Bounds from closed walks for the attractive Hubbard model on the hyperhoneycomb lattice at n = 1

Spin-½ electrons move on an infinite three-dimensional lattice with sites A, B, C and D in each cell. Each cell's bonds, with the far end's cell offset in brackets, are of two types:
  α (zigzag chains): A–B, C–D, B–A(1,0,0), D–C(0,1,0)
  β (between chains): B–C, D–A(0,0,1)
Each site has three bonds.

  H = −Σ_bonds t T_ij + Σ_sites U d_i,

with T_ij = Σ_σ (c†_iσ c_jσ + h.c.), n_i = n_i↑ + n_i↓ and d_i = n_i↑ n_i↓. Here t = 1 and U = −4. There is n = 1 electron per site, and e is the ground-state energy per site. What do closed walks prove about e and ⟨d⟩?

Bounds are rounded outwards (lower ones down, upper ones up), and a tiny safety margin can shift even round values. Gaps come from the printed bounds.

The Langer–Mattis bound. The lattice is bipartite, with A and C on one side and B and D on the other, so averaging over particle–hole conjugation makes every ⟨n_iσ⟩ = ½. Then b_iσ = (2n_i,−σ − 1)c_iσ has {b, b†} = 1 and ⟨{c, b†}⟩ = 0, so c and b obey Pauli's principle as two orbitals would. Since d = (c†b + b†c)/4 + n_σ/2, H is quadratic in them apart from U/4 per site, and a level ε of the hopping matrix gives the block [[ε, −0.5], [−0.5, 0]] for each spin. Filling the negative levels gives
  e ≥ −1 − avg √(ε² + 1),
where avg is the mean over that matrix's spectrum. The Fermi sea in a staggered potential ±Δ, averaged over its sign, has ⟨d_i⟩ = ¼ + m_i², m_i being its staggered shift of ⟨n_i↑⟩. With |U|m² ≥ 2Δm − Δ²/|U|,
  e ≤ −1 + Δ²/4 − avg √(ε² + Δ²).

At wave vector k the levels solve ε⁴ − (6 + 2 cos k₁ + 2 cos k₂)ε² + 5 + 4 cos k₁ + 4 cos k₂ − 2 cos k₃ + 2 cos(k₁ + k₂) − 2 cos(k₁ − k₃) + 2 cos(k₁ − k₂) − 2 cos(k₂ − k₃) − 2 cos(k₁ + k₂ − k₃) = 0. Let w count the walks of j steps to each site. Then Σw², averaged over the start, is M_2j = avg ε^2j.
  From A (and likewise B, C and D), by j:
    1: 1 on B(−1,0,0), D(0,0,−1), B. Σw² = 3.
    2: 3 on A; 1 on A(−1,0,0), C(−1,0,0), C(0,0,−1), C, C(0,1,−1), A(1,0,0). Σw² = 15.
    3: 5 on B(−1,0,0), D(0,0,−1), B; 1 on B(−2,0,0), D(−1,−1,0), D(−1,0,−1), D(−1,0,0), D(0,−1,−1), D(0,−1,0), B(0,0,−1), D, B(0,1,−1), D(0,1,−1), D(1,0,−1), B(1,0,0). Σw² = 87.
    4: 15 on A; 7 on 6 sites; 1 on 24 sites. Σw² = 543.
    5: 29 on 3 sites; 9 on 12 sites; 2 on 10 sites; 1 on 28 sites. Σw² = 3563.
    6: 87 on A; 47 on 6 sites; 13 on A(0,−1,0), A(0,1,0); 12 on 16 sites; 11 on 6 sites; 3 on 4 sites; 2 on 12 sites; 1 on 40 sites. Σw² = 24315.
So M_2 = 3, M_4 = 15, M_6 = 87, M_8 = 543, M_10 = 3563 and M_12 = 24315.

In x = ε², the square root has negative even derivatives and positive odd ones. So Gauss's quadrature overestimates its mean, and Radau's, with an extra node at x = 0, underestimates it.
  One Gauss node, at M_2: e ≥ −1 − √(3 + 1) ≥ −3.0000.
  One Radau node, at M_4/M_2 = 5 with weight M_2²/M_4 = 0.6, and Δ = 1.5: −1 + 0.5625 − (0.4) × 1.5 − (0.6)√(5 + 2.25) gives e ≤ −2.6530.
More nodes are zeros of the orthogonal polynomials P_(j+1) = εP_j − a_j P_(j−1), with a_j = 3, 2, 2, 2, 17/6, 197/102. Each sum is of weight × square root, and its bound is certified from unrounded values.
  Gauss, to M_6: x² − 7x + 6 = 0 at 1.00000 and 6.00000; 0.60000 × 1.41421 + 0.40000 × 2.64575 ≈ 1.90683, so e ≥ −2.9069.
  Radau, to M_8, Δ = 1.39: x² − 9x + 16 = 0 at 2.43845 and 6.56155; 0.25000 × 1.39000 + 0.46595 × 2.09059 + 0.28405 × 2.91439 ≈ 2.14944, so e ≤ −2.6664.
  Gauss, to M_10: 6x³ − 71x² + 215x − 102 = 0 at 0.58010, 4.09251 and 7.16072; 0.45625 × 1.25702 + 0.37753 × 2.25666 + 0.16622 × 2.85670 ≈ 1.90031, so e ≥ −2.9004.
  Radau, to M_12, Δ = 1.38: 51x³ − 702x² + 2714x − 2443 = 0 at 1.29057, 4.90138 and 7.57276; 0.16128 × 1.38000 + 0.38390 × 1.78745 + 0.35176 × 2.60879 + 0.10306 × 3.07850 ≈ 2.14371, so e ≤ −2.6676.
Walks of 16 steps give −2.8994 ≤ e ≤ −2.6677, and of 24 steps give −2.8993 ≤ e ≤ −2.6677, and of 32 steps give −2.8992 ≤ e ≤ −2.6677, in <0.1 s. By Radau's rule the lower formula is at most −2.8991.

Anderson's bound instead spreads one cell of H − μN over equivalent terms of an operator h on the sites B001 C100 D100 A101 B101 C110, numbered from 1, and takes its lowest level over all particle numbers. Sites are named by position, so B100 is site B of cell (1,0,0). The best weights, at μ = −2, round to
  h = −4(T_14 + T_23 + T_36 + T_45)/4 − 2 T_34 − 0.98(d_1 + d_2 + d_5 + d_6)/4 − 15.02(d_3 + d_4)/2 + 0.49(n_1 + n_2 + n_5 + n_6)/4 + 7.51(n_3 + n_4)/2.
With 0, 1, 2, … electrons the lowest levels are about 0.00, −0.69, −2.83, −3.22, −3.843, −3.78, −3.849, −3.78, −3.843, −3.22, −2.83, −0.69, 0.00. The proved minimum gives e ≥ [−3.8494 − 2 × 4]/4 ≥ −2.9624.
Below, U varies, and the best bounds' gap is relative to U/2 minus the upper bound.
U | Langer–Mattis | cluster | upper bound | gap
−1 | −1.8212 | −1.9971 | −1.7865 | 2.7%
−2 | −2.1492 | −2.2919 | −2.0395 | 11%
−4 | −2.8992 | −2.9624 | −2.6677 | 35%
−8 | −4.6057 | −4.5594 | −4.3634 | 54%
−16 | −8.3501 | −8.2733 | −8.1860 | 47%
The cluster is better at U = −8 and −16. At large |U| the two formulas tend to U/2 − 6/|U| and U/2 − 3/|U|.

Thus, at U = −4, −2.8992 ≤ e ≤ −2.6677. The lower bound comes from walks of 32 steps, by a separate certificate that is not shown. Since e is concave in U with slope ⟨d⟩, the chord to U = −1 gives ⟨d⟩ ≥ (−1.8212 + 2.6677)/3 ≥ 0.282, and that to U = −16 gives ⟨d⟩ ≤ (−2.6677 + 8.2733)/12 ≤ 0.468. Uncertified, the lower formula's slope is 0.398.